Anticommuting sets for the transverse-field Ising model on a triangle with a tail

Each site has a spin ½ with Pauli matrices X, Y, Z, and a string is a product of these. Enclose the lowest eigenvalue E₀ of
  (a) H = Z₁Z₂ + 4Z₁Z₃ + 4Z₂Z₃ + Z₃Z₄ − 2X₁ − 2X₂ − 3X₃ − X₄
  (b) H = 3Z₁Z₂ − 2Z₁Z₃ − 2Z₂Z₃ + 3Z₃Z₄ − X₁ − X₂ − 2X₃ − 3X₄
  (c) H = Z₁Z₂ + Z₁Z₃ + Z₂Z₃ + Z₃Z₄ − 4X₁ − 4X₂ − X₃ − X₄

Bounds are rounded outwards (lower ones down, upper ones up). Percentages come from the rounded numbers as printed.

(a) Giving each term its own lowest eigenvalue, E₀ ≥ −18. These terms anticommute:
  Z₁Z₂ with X₁, X₂
  Z₁Z₃ with X₁, X₃
  Z₂Z₃ with X₂, X₃
  Z₃Z₄ with X₃, X₄
A sum Σ aP of mutually anticommuting strings squares to Σ a², so it is at least −√(Σ a²). Splitting the terms into such groups,
  −2X₁ + Z₁Z₂ ≥ −√(4 + 1) = −√5
  −2X₂ + 4Z₂Z₃ ≥ −√(4 + 16) = −2√5
  −3X₃ + 4Z₁Z₃ ≥ −√(9 + 16) = −5
  −X₄ + Z₃Z₄ ≥ −√(1 + 1) = −√2
and E₀ ≥ −5 − √2 − 3√5 ≥ −13.1225.

Putting a = ⟨P⟩ gives Σ⟨P⟩² ≤ 1 on any such set. These inequalities can be added with weights, even where the sets overlap. The weighted sets
  2 × {Z₁Z₂, X₁}
  3 × {Z₁Z₃, X₁}
  5 × {Z₁Z₃, X₃}
  5 × {Z₂Z₃, X₂}
  3 × {Z₂Z₃, X₃}
  2 × {Z₃Z₄, X₄}
add up to 2⟨Z₁Z₂⟩² + 8⟨Z₁Z₃⟩² + 8⟨Z₂Z₃⟩² + 2⟨Z₃Z₄⟩² + 5⟨X₁⟩² + 5⟨X₂⟩² + 8⟨X₃⟩² + 2⟨X₄⟩² ≤ 20. By Cauchy–Schwarz, with each squared coupling divided by its coefficient in that sum,
  ⟨H⟩² ≤ 20·(1/2 + 16/8 + 16/8 + 1/2 + 4/5 + 4/5 + 9/8 + 1/2) = 329/2,
so E₀ ≥ −√658/2 ≥ −12.8258.

For an upper bound, start from the state with X₁ = X₂ = X₃ = X₄ = 1. With c = cos θ and s = sin θ, U = exp(iθG/2) has U†PU = cP + i·sPG if P anticommutes with G. Apply U in turn for
  G = Y₁Z₃, c₁ = 4/5, s₁ = −3/5
  G = Y₂Z₃, c₂ = 4/5, s₂ = −3/5
  G = Z₃Y₄, c₃ = 24/25, s₃ = −7/25
Only products of the fixed strings have nonzero means in the starting state, so ⟨Z₁Z₂⟩ = s₁s₂ = 9/25, ⟨Z₁Z₃⟩ = s₁ = −3/5, ⟨Z₂Z₃⟩ = s₂ = −3/5, ⟨Z₃Z₄⟩ = s₃ = −7/25, ⟨X₁⟩ = c₁ = 4/5, ⟨X₂⟩ = c₂ = 4/5, ⟨X₃⟩ = c₁c₂c₃ = 384/625, ⟨X₄⟩ = c₃ = 24/25. This gives ⟨H⟩ = 9/25 + 4·(−3/5) + 4·(−3/5) − 7/25 − 2·(4/5) − 2·(4/5) − 3·(384/625) − 24/25 = −10.7232.

Hence −12.8258 ≤ E₀ ≤ −10.7232, a gap of 20% of the trial energy's depth below the spectrum's mean (at 0). Numerically (uncertified) E₀ ≈ −10.8082, so the lower bound has 96% of the slack. In the numerical ground state the sets have Σ⟨P⟩² ≈ 0.78, 0.98, 0.77, 0.98, 0.77, 0.98. Equality in the bound would need, among other things, ⟨Z₁Z₂⟩ ≈ −0.78, ⟨Z₁Z₃⟩ ≈ −0.78 and ⟨Z₂Z₃⟩ ≈ −0.78, where that state has 0.48, −0.66 and −0.66.

(b) Term by term, E₀ ≥ −17. Grouping the terms,
  −X₁ + 3Z₁Z₂ ≥ −√(1 + 9) = −√10
  −X₂ − 2Z₂Z₃ ≥ −√(1 + 4) = −√5
  −2X₃ − 2Z₁Z₃ ≥ −√(4 + 4) = −2√2
  −3X₄ + 3Z₃Z₄ ≥ −√(9 + 9) = −3√2
and E₀ ≥ −5√2 − √5 − √10 ≥ −12.4695.

The weighted sets
  4 × {Z₁Z₂, X₁}
  3 × {Z₁Z₂, X₂}
  5 × {Z₁Z₃, X₃}
  1 × {Z₂Z₃, X₂}
  4 × {Z₂Z₃, X₃}
  9 × {Z₃Z₄, X₄}
add up to 7⟨Z₁Z₂⟩² + 5⟨Z₁Z₃⟩² + 5⟨Z₂Z₃⟩² + 9⟨Z₃Z₄⟩² + 4⟨X₁⟩² + 4⟨X₂⟩² + 9⟨X₃⟩² + 9⟨X₄⟩² ≤ 26. By Cauchy–Schwarz,
  ⟨H⟩² ≤ 26·(9/7 + 4/5 + 4/5 + 9/9 + 1/4 + 1/4 + 4/9 + 9/9) = 47749/315,
so E₀ ≥ −12.3120.

For an upper bound, start from the state with X₁ = X₂ = X₃ = X₄ = 1. Apply U in turn for
  G = Z₁Y₂, c₁ = 3/5, s₁ = −4/5
  G = Z₃Y₄, c₂ = 15/17, s₂ = −8/17
  G = Y₂Z₃, c₃ = 24/25, s₃ = 7/25
Then ⟨Z₁Z₂⟩ = s₁c₃ = −96/125, ⟨Z₁Z₃⟩ = 0, ⟨Z₂Z₃⟩ = c₁s₃ = 21/125, ⟨Z₃Z₄⟩ = s₂ = −8/17, ⟨X₁⟩ = c₁ = 3/5, ⟨X₂⟩ = c₁c₃ = 72/125, ⟨X₃⟩ = c₂c₃ = 72/85, ⟨X₄⟩ = c₂ = 15/17. This gives ⟨H⟩ = 3·(−96/125) − 2·(21/125) + 3·(−8/17) − 3/5 − 72/125 − 2·(72/85) − 3·(15/17) ≤ −9.5689.

Hence −12.3120 ≤ E₀ ≤ −9.5689, a gap of 29% of the trial energy's depth below the spectrum's mean (at 0). Numerically E₀ ≈ −9.6062, so the lower bound has 99% of the slack. In the ground state the sets have Σ⟨P⟩² ≈ 0.93, 0.93, 0.69, 0.45, 0.69, 1.00. Equality in the bound would need, among other things, ⟨Z₁Z₃⟩ ≈ 0.84, ⟨Z₂Z₃⟩ ≈ 0.84 and ⟨Z₁Z₂⟩ ≈ −0.91, where that state has 0.10, 0.10 and −0.70.

(c) Term by term, E₀ ≥ −14. Grouping the terms,
  −4X₁ + Z₁Z₂ ≥ −√(16 + 1) = −√17
  −4X₂ + Z₂Z₃ ≥ −√(16 + 1) = −√17
  −X₃ + Z₁Z₃ ≥ −√(1 + 1) = −√2
  −X₄ + Z₃Z₄ ≥ −√(1 + 1) = −√2
and E₀ ≥ −2√2 − 2√17 ≥ −11.0747.

The weighted sets
  3 × {Z₁Z₂, X₁}
  3 × {Z₁Z₂, X₂}
  5 × {Z₁Z₃, X₁}
  5 × {Z₂Z₃, X₂}
  2 × {Z₃Z₄, X₃}
  2 × {Z₃Z₄, X₄}
add up to 6⟨Z₁Z₂⟩² + 5⟨Z₁Z₃⟩² + 5⟨Z₂Z₃⟩² + 4⟨Z₃Z₄⟩² + 8⟨X₁⟩² + 8⟨X₂⟩² + 2⟨X₃⟩² + 2⟨X₄⟩² ≤ 20. By Cauchy–Schwarz,
  ⟨H⟩² ≤ 20·(1/6 + 1/5 + 1/5 + 1/4 + 16/8 + 16/8 + 1/2 + 1/2) = 349/3,
so E₀ ≥ −10.7858.

For an upper bound, take these blocks side by side (unnormalized, with Z = 1 on ↑):
  3|↑↑↑⟩ + 5|↑↑↓⟩ + 6|↑↓↑⟩ + 4|↑↓↓⟩ + 4|↓↑↑⟩ + 6|↓↑↓⟩ + 5|↓↓↑⟩ + 3|↓↓↓⟩ on sites 1, 3 and 4, with ⟨X₁⟩ = 42/43, ⟨Z₁⟩ = ⟨Z₃⟩ = 0, ⟨X₃⟩ = 38/43, ⟨X₄⟩ = 39/43, ⟨Z₁Z₃⟩ = −9/43, ⟨Z₃Z₄⟩ = −18/43
  |↑⟩ + |↓⟩ on site 2, with ⟨X₂⟩ = 1, ⟨Z₂⟩ = 0
A term's mean is the product of its parts' means in the blocks. This gives ⟨H⟩ = −9/43 − 18/43 − 4·(42/43) − 4 − 38/43 − 39/43 = −444/43 ≤ −10.3255.

Hence −10.7858 ≤ E₀ ≤ −10.3255, a gap of 4.5% of the trial energy's depth below the spectrum's mean (at 0). Numerically E₀ ≈ −10.4605, so the lower bound has 71% of the slack. In the ground state the sets have Σ⟨P⟩² ≈ 0.97, 0.97, 0.99, 0.99, 0.96, 1.00. Equality in the bound would need, among other things, ⟨Z₁Z₂⟩ ≈ −0.31, ⟨Z₁Z₃⟩ ≈ −0.37 and ⟨Z₂Z₃⟩ ≈ −0.37, where that state has −0.09, −0.16 and −0.16.